Two qubits with ZZ coupling, and one mode with transverse coupling

With Pauli matrices X, Y, Z and an untruncated oscillator a, in units of a's quantum,
H = 0.5(Z₁ + Z₂) + 0.5Z₁Z₂ + a†a + 0.4(X₁ − X₂)(a + a†).
Bound the ground energy E from below, by sums of squares and by constraints on the ground state's moments.

Bounds are rounded outwards (lower ones down, upper ones up). Gaps and percentages come from the printed numbers, unless stated otherwise.

H is real and commutes with Z₁Z₂(−1)^(a†a) and the relabelling (2 → 1, 1 → 2, a → −a). A Ritz state with up to 10 quanta gives E ≤ −0.96071462, which is S ≈ 0.461 below the uncoupled level at −0.500. Dropping the square A†A with A = 0.4(X₁ − X₂) + a leaves −0.32 + 0.5(Z₁ + Z₂) + 0.32X₁X₂ + 0.5Z₁Z₂, so E ≥ −1.1400, a gap of 0.39 S.

Any other squares A†A may be dropped too, if what remains acts on the qubits alone. Letting A combine a, a† and qubit operators of the same symmetry gives −0.9906, closing 83% of that gap. Further terms in A, the best pair first, with the runners-up in brackets:
Z₁Z₂a and Z₁Z₂a†: −0.9653, 97% closed (in their place, the pair with Y₁Y₂a would reach about −0.9688 and that with X₁X₂a −0.9887).

Rounded, such a certificate is H = R + Σ Qᵢⱼvᵢ†vⱼ, with Q positive semidefinite and given by its lower triangle:
v = (X₁ − X₂, i(Y₁ − Y₂), X₁Z₂ − Z₁X₂, i(Y₁Z₂ − Z₁Y₂), a, a†, Z₁Z₂a, Z₁Z₂a†),
Q = [0.112; −0.062, 0.073; 0.046, −0.066, 0.073; −0.067, 0.046, −0.062, 0.112; 0.174, −0.028, −0.028, −0.026, 0.484; 0.026, −0.028, 0.028, −0.026, 0, 0.016; −0.026, −0.028, −0.028, 0.174, 0.015, 0, 0.484; −0.026, 0.028, −0.028, 0.026, 0, −0.015, 0, 0.016].
Expanding reproduces H's terms with oscillators, here up to adjoints and relabelling:
X₁a: 0.174 + 0.026 + 0.174 + 0.026 = 0.4
a†a: 0.484 + 0.016 + 0.484 + 0.016 = 1
iY₁a: 0.028 − 0.028 + 0.028 − 0.028 = 0
X₁Z₂a: −0.028 + 0.028 − 0.028 + 0.028 = 0
iY₁Z₂a: 0.026 − 0.026 + 0.026 − 0.026 = 0
Z₁Z₂a†a: 2·0.015 − 2·0.015 = 0
What remains is R = −0.772 + 0.068(Z₁ + Z₂) + 0.184X₁X₂ + 0.024Y₁Y₂ − 0.002Z₁Z₂, whose lowest eigenvalue gives E ≥ −0.984. This short version closes 87% of the first gap.

Allowing every A that is linear in the oscillator is the same as minimizing ⟨H⟩ over moments of degree 2 with all ⟨A†A⟩ ≥ 0, and gives −0.9653. An eigenstate also has ⟨[H, O]⟩ = 0, which that optimum violates. Of the most violated cases, these four gain most, with shares from unrounded bounds:
[H, X₁a] = −0.4 + 0.4X₁X₂ − X₁a + iY₁a + iY₁Z₂a has the mean 0.022. Imposed alone, it closes 9.1% of what is left.
[H, X₁X₂a²] = 0.8(X₁a − X₂a) − 2X₁X₂a² + i(X₁Y₂a² + Y₁X₂a²) has the mean −0.062. Imposed alone, it closes 8.7% of what is left.
[H, X₁Z₂a] = −0.4Z₂ + 0.4iX₁Y₂ + iY₁a − X₁Z₂a + iY₁Z₂a + 0.8i(X₁Y₂a² + X₁Y₂a†a) has the mean −0.0082. Imposed alone, it closes 1.2% of what is left.
[H, iY₁Z₂a] = −0.4(Y₁Y₂ + Z₁Z₂) + X₁a + X₁Z₂a − iY₁Z₂a − 0.8(Y₁Y₂a² + Y₁Y₂a†a + Z₁Z₂a² + Z₁Z₂a†a) has the mean 0.022. Imposed alone, it closes under 1% of what is left.
A ground state has ⟨O†[H, O]⟩ ≥ 0 as well, since O cannot lower its energy. One case limits the fourth moment:
O = a²: ⟨0.8(X₁a†²a − X₂a†²a) + 2a†²a²⟩ ≤ 0.

In the table O runs over the products whose commutator fits the degree, and ⟨Oᵢ†[H, Oⱼ]⟩ is a positive matrix.
constraints | moments | lower bound | gap/S | time
degree 2: squares | 19 | −0.9653 | 0.0099 | 7 ms
and [H, O] | 19 | −0.96086 | 3.2e-4 | 9 ms
and O†[H, O] | 19 | −0.96086 | 3.2e-4 | 20 ms
degree 4: squares alone | 44 | −0.9653 | 0.0099 | 20 ms
and O†[H, O] for O = a² | 44 | −0.960751 | 7.9e-5 | 20 ms
and [H, O] | 44 | −0.9607190 | 9.5e-6 | 20 ms
and O†[H, O] | 44 | −0.96071492* | 6.5e-7 | 0.1 s
*Proved, but the solver was too inaccurate to tell whether these constraints give more.
Squares of degree 4 alone gain nothing, as their quartic terms cannot cancel. The solver's residuals are bounded with the ground state's ‖aᵏψ‖ ≤ 0.8ᵏ, which follows from taking those powers for O. Maximizing ⟨H⟩ under the last row's constraints gives E ≤ −0.9607138 with no trial state.

With ⟨H⟩ held below the Ritz bound, the sixth row encloses these moments of the equal mixture of ground states:
moment | first row's optimum (uncertified) | proved
⟨Z₁⟩ | −0.165 | [−0.1823, −0.1820]
⟨Z₁Z₂⟩ | −0.498 | [−0.4685, −0.4681]
⟨X₁a⟩ | −0.635 | [−0.6208, −0.6207]
⟨a²⟩ | 0.508 | [0.4965, 0.4966]
⟨a†a⟩ | 0.464 | [0.4487, 0.4488]